Weighted cluster bounds for the t–J model on the stacked honeycomb lattice at n = 1/2

Spin-½ electrons move on an infinite three-dimensional lattice with sites A and B in each cell, and the operators c are projected so that no site is doubly occupied. Each cell's bonds, with the far end's cell offset in brackets, are of two types:
  α: A–B, B–A(1,0,0), B–A(0,1,0)
  β (between layers): A–A(0,0,1), B–B(0,0,1)
Each site has five bonds.

  H = Σ_bonds [−t T_ij + J(S_i·S_j − (1/4) n_i n_j)],

with T_ij = Σ_σ (c†_iσ c_jσ + h.c.), n_i = n_i↑ + n_i↓ and S_i the spin at i. Here t = 1 and J = 1.5. There are n = 1/2 electrons per site, or 1 per cell, and e is the ground-state energy per site. How well do clusters of 2 to 10 sites bound e from below?

Bounds are rounded outwards (lower ones down, upper ones up). Unless stated otherwise, gaps and percentages come from the printed numbers.

Single bonds. Sharing each site's terms equally among its bonds writes H − μ Σ n_i, with μ = −3, as a sum of two-site operators h.
  α, 3 per cell: h = −T_12 + 1.5 S_1·S_2 − 0.375 n_1 n_2 + 0.6(n_1 + n_2). With N = 0 to 2 electrons the lowest levels are 0, −0.4 and −0.3.
  β, 2 per cell: the same h as α.
A cell has ⟨Σ n_i⟩ = 1, so e ≥ [3 × (−0.4) + 2 × (−0.4) − 3]/2 = −2.5000.

Upper bounds come from trial states. Uncorrelated sites, filled at random, have energy −15/64. A Fermi sea with one fixed spin direction on each site (hardly any net spin) gives e ≤ −0.9739. Separate rods holding 7/10 of the bonds, in matrix-product states of bond dimension 120, give e ≤ −1.2018. A gap is the distance from a lower bound to −1.2018, relative to the energy −15/64 + 1.2018 ≈ 0.9674 gained over the uncorrelated sites.

Anderson's clusters. Averaging a ground state over the lattice's symmetries keeps its energy and gives equivalent terms equal means. All sites are equivalent. So if a cluster operator h has the same total coefficient, for each type of term, as one cell of H − μ Σ n_i, then 2e − μ = ⟨h⟩, which is at least the lowest level λ of h over all sectors of particle number and Sᶻ. Each bound has its own best μ, and a cluster's means refer to a mixture of the lowest states of h with the right density. The table gives the lower bound on e when each total is shared equally, and when the shares are optimized. Sites are named by position, so B100 is site B of cell (1,0,0).
row | sites | shape | bonds | largest sector | equal weights | optimized | gap | seconds
(a) | A000 B000 A001 | path | 1α 1β | 6 | −2.3801 | −2.3011 | 114% | <0.1
(b) | A000 B000 A001 B001 | 4-ring | 2α 2β | 12 | −2.3011 | −2.3011 | 114% | <0.1
(c) | A000 A001 B001 A002 | star | 1α 2β | 12 | −2.6333 | −2.3004 | 114% | <0.1
(d) | A000 B000 A001 B001 A002 | 4-ring, one dangling site | 2α 3β | 30 | −2.2274 | −2.1249 | 95% | 0.2
(e) | B000 A001 B001 B002 A011 | star | 2α 2β | 30 | −2.1526 | −2.0332 | 86% | 0.1
(f) | A000 B000 A001 B001 A002 B002 | two 4-rings | 3α 4β | 90 | −2.0638 | −2.0443 | 87% | 0.1
(g) | B000 A001 B001 B002 A011 A101 | star | 3α 2β | 90 | −1.9411 | −1.7916 | 61% | 0.2
(h) | A000 B000 A001 B001 A002 B002 A011 | two 4-rings, one dangling site | 4α 4β | 210 | −1.9406 | −1.8688 | 69% | 0.4
(i) | A000 B000 A001 B001 B002 A011 A101 | 4-ring, three dangling sites | 4α 3β | 210 | −1.9821 | −1.7822 | 60% | 0.6
(j) | A000 B000 A001 B001 A010 A011 A100 A101 | three 4-rings | 6α 4β | 560 | −1.7830 | −1.7594 | 58% | 0.4
(k) | A000 B000 A001 B001 A002 B002 A011 A101 | two 4-rings, two dangling sites | 5α 4β | 560 | −1.8766 | −1.7442 | 56% | 0.7
(l) | A000 B000 A001 B001 A002 B002 A010 A011 A012 | four 4-rings | 6α 6β | 1680 | −1.8291 | −1.7870 | 60% | 0.8
(m) | A000 B000 A001 B001 B002 A010 A011 A100 A101 | three 4-rings, one dangling site | 6α 5β | 1680 | −1.7846 | −1.6729 | 49% | 1
(n) | A000 B000 A001 B001 A002 B002 A010 A011 A012 A101 | four 4-rings, one dangling site | 7α 6β | 4200 | −1.7942 | −1.6841 | 50% | 3
(o) | B000 A001 B001 A002 B002 B003 A011 A012 A101 A102 | three 4-rings, two dangling sites | 6α 6β | 4200 | −1.8201 | −1.6515 | 46% | 4
With equal weights (c), (i), (l), (m), (n) and (o) each lose to some smaller cluster. Optimized, (i) with 7 sites beats every equal-weight row. At equal size, optimized (c) beats (b), (e) beats (d), (g) beats (f), (i) beats (h), (k) beats (j), (m) beats (l) and (o) beats (n) despite having fewer bonds.

Number the sites as listed, from 1. Row (a) has bonds α 12, β 13. Its optimized weights, at μ = −3.75, round to
  h = −3 T_12 − 2 T_13 + 4.5 S_1·S_2 + 3 S_1·S_3 − 1.125 n_1 n_2 − 0.75 n_1 n_3 + 3.75 n_1 + 2.25 n_2 + 1.5 n_3.
With 0, 1, 2, … electrons the lowest levels are about 0.00, −0.852, −0.852, 1.77. The proved minimum gives e ≥ [−0.8521 − 3.75]/2 ≥ −2.3011.

Row (e) has bonds α 23 35, β 13 34. Its optimized weights, at μ = −1.22, round to
  h = −3(T_23 + T_35)/2 − 2(T_13 + T_34)/2 + 4.5(S_2·S_3 + S_3·S_5)/2 + 3(S_1·S_3 + S_3·S_4)/2 − 1.125(n_2 n_3 + n_3 n_5)/2 − 0.75(n_1 n_3 + n_3 n_4)/2 + 0.03(n_1 + n_4)/2 + 0.1(n_2 + n_5)/2 + 2.31 n_3.
The levels are about 0.00, −1.62, −2.846, −2.846, −2.78, −2.29. The proved minimum gives e ≥ [−2.8465 − 1.22]/2 ≥ −2.0333. A separate certificate, not shown, has less rounded coefficients, and its own minimum over all particle numbers gives −2.0332.

Row (g) has bonds α 23 35 36, β 13 34. Its optimized weights, at μ = −0.94, round to
  h = −3(T_23 + T_35 + T_36)/3 − 2(T_13 + T_34)/2 + 4.5(S_2·S_3 + S_3·S_5 + S_3·S_6)/3 + 3(S_1·S_3 + S_3·S_4)/2 − 1.125(n_2 n_3 + n_3 n_5 + n_3 n_6)/3 − 0.75(n_1 n_3 + n_3 n_4)/2 − 0.01(n_1 + n_4)/2 − 0.01(n_2 + n_5 + n_6)/3 + 1.9 n_3.
The levels are about 0.00, −1.48, −2.642, −2.643, −2.645, −2.644, −2.620. The proved minimum gives e ≥ [−2.6454 − 0.94]/2 = −1.7927. A separate certificate with less rounded coefficients gives −1.7916.

Row (m) has bonds α 12 26 28 34 47 49, β 13 24 45 67 89. In its certificate, at μ = −1.75, h is the sum over rows of the coefficient times the average of the operators.
operators | equal share | mean at equal shares (uncertified) | optimized coefficient, rounded
T_ij on α bonds, total −3:
  T_12, T_26, T_28 | 1/2 | 0.52 | −1.31
  T_34, T_47, T_49 | 1/2 | 0.51 | −1.69
T_ij on β bonds, total −2:
  T_13, T_67, T_89 | 3/5 | 0.28 | −0.84
  T_24 | 1/5 | 0.21 | −0.81
  T_45 | 1/5 | 0.43 | −0.35
S_i·S_j on α bonds, total 4.5:
  S_1·S_2, S_2·S_6, S_2·S_8 | 1/2 | −0.14 | 1.82
  S_3·S_4, S_4·S_7, S_4·S_9 | 1/2 | −0.13 | 2.68
n_i n_j on α bonds, total −1.125:
  n_1 n_2, n_2 n_6, n_2 n_8 | 1/2 | 0.28 | −0.86
  n_3 n_4, n_4 n_7, n_4 n_9 | 1/2 | 0.27 | −0.265
S_i·S_j on β bonds, total 3:
  S_1·S_3, S_6·S_7, S_8·S_9 | 3/5 | −0.14 | 0.57
  S_2·S_4 | 1/5 | −0.09 | 1.58
  S_4·S_5 | 1/5 | −0.04 | 0.85
n_i n_j on β bonds, total −0.75:
  n_1 n_3, n_6 n_7, n_8 n_9 | 3/5 | 0.29 | −0.55
  n_2 n_4 | 1/5 | 0.40 | −0.33
  n_4 n_5 | 1/5 | 0.06 | 0.13
n_i, total 3.5:
  n_1, n_6, n_8 | 1/3 | 0.53 | 1.03
  n_2 | 1/9 | 0.64 | 1.02
  n_3, n_7, n_9 | 1/3 | 0.50 | 0.47
  n_4 | 1/9 | 0.64 | 1.02
  n_5 | 1/9 | 0.14 | −0.04
The levels are about 0.00, −0.86, −1.554, −1.571, −1.594, −1.598, −1.553, −1.44, −1.22, −1.08. The proved minimum gives e ≥ [−1.5984 − 1.75]/2 = −1.6742. A separate certificate with less rounded coefficients gives −1.6729. Equal weights let ⟨n_4⟩ exceed ⟨n_5⟩ by 0.50, and the optimum brings both to about 0.50.

Reweighting (m) gains 0.1117, or 19% of its gap at equal weights. By the unrounded bounds of separate runs, reweighting only n_i gives 65% of that gain, only n_i n_j gives 48%, only S_i·S_j gives 9% and only T_ij gives 6%. Reweighting all but n_i gives 75%, all but n_i n_j gives 99%, all but S_i·S_j gives 77% and all but T_ij gives 89%.

The gap 0.4711 of (m) splits among the terms of H by the difference of their uncertified means:
term | coefficient per site | mean in the bound | in the best trial state | part of the gap
T_ij on α bonds | −1.5 | 0.4908 | 0.2496 | 0.362
T_ij on β bonds | −1 | 0.4337 | 0.4256 | 0.008
S_i·S_j on α bonds | 2.25 | −0.0789 | −0.0475 | 0.071
n_i n_j on α bonds | −0.5625 | 0.2029 | 0.2289 | −0.015
S_i·S_j on β bonds | 1.5 | −0.0861 | −0.0577 | 0.043
n_i n_j on β bonds | −0.375 | 0.2189 | 0.2126 | 0.002

Result: −1.6515 ≤ e ≤ −1.2018, a gap of 46%. The lower bound comes from row (o), by a separate certificate that is not shown. The best mean-field energy found, −0.9739, is too high by 0.2279 to 0.6776.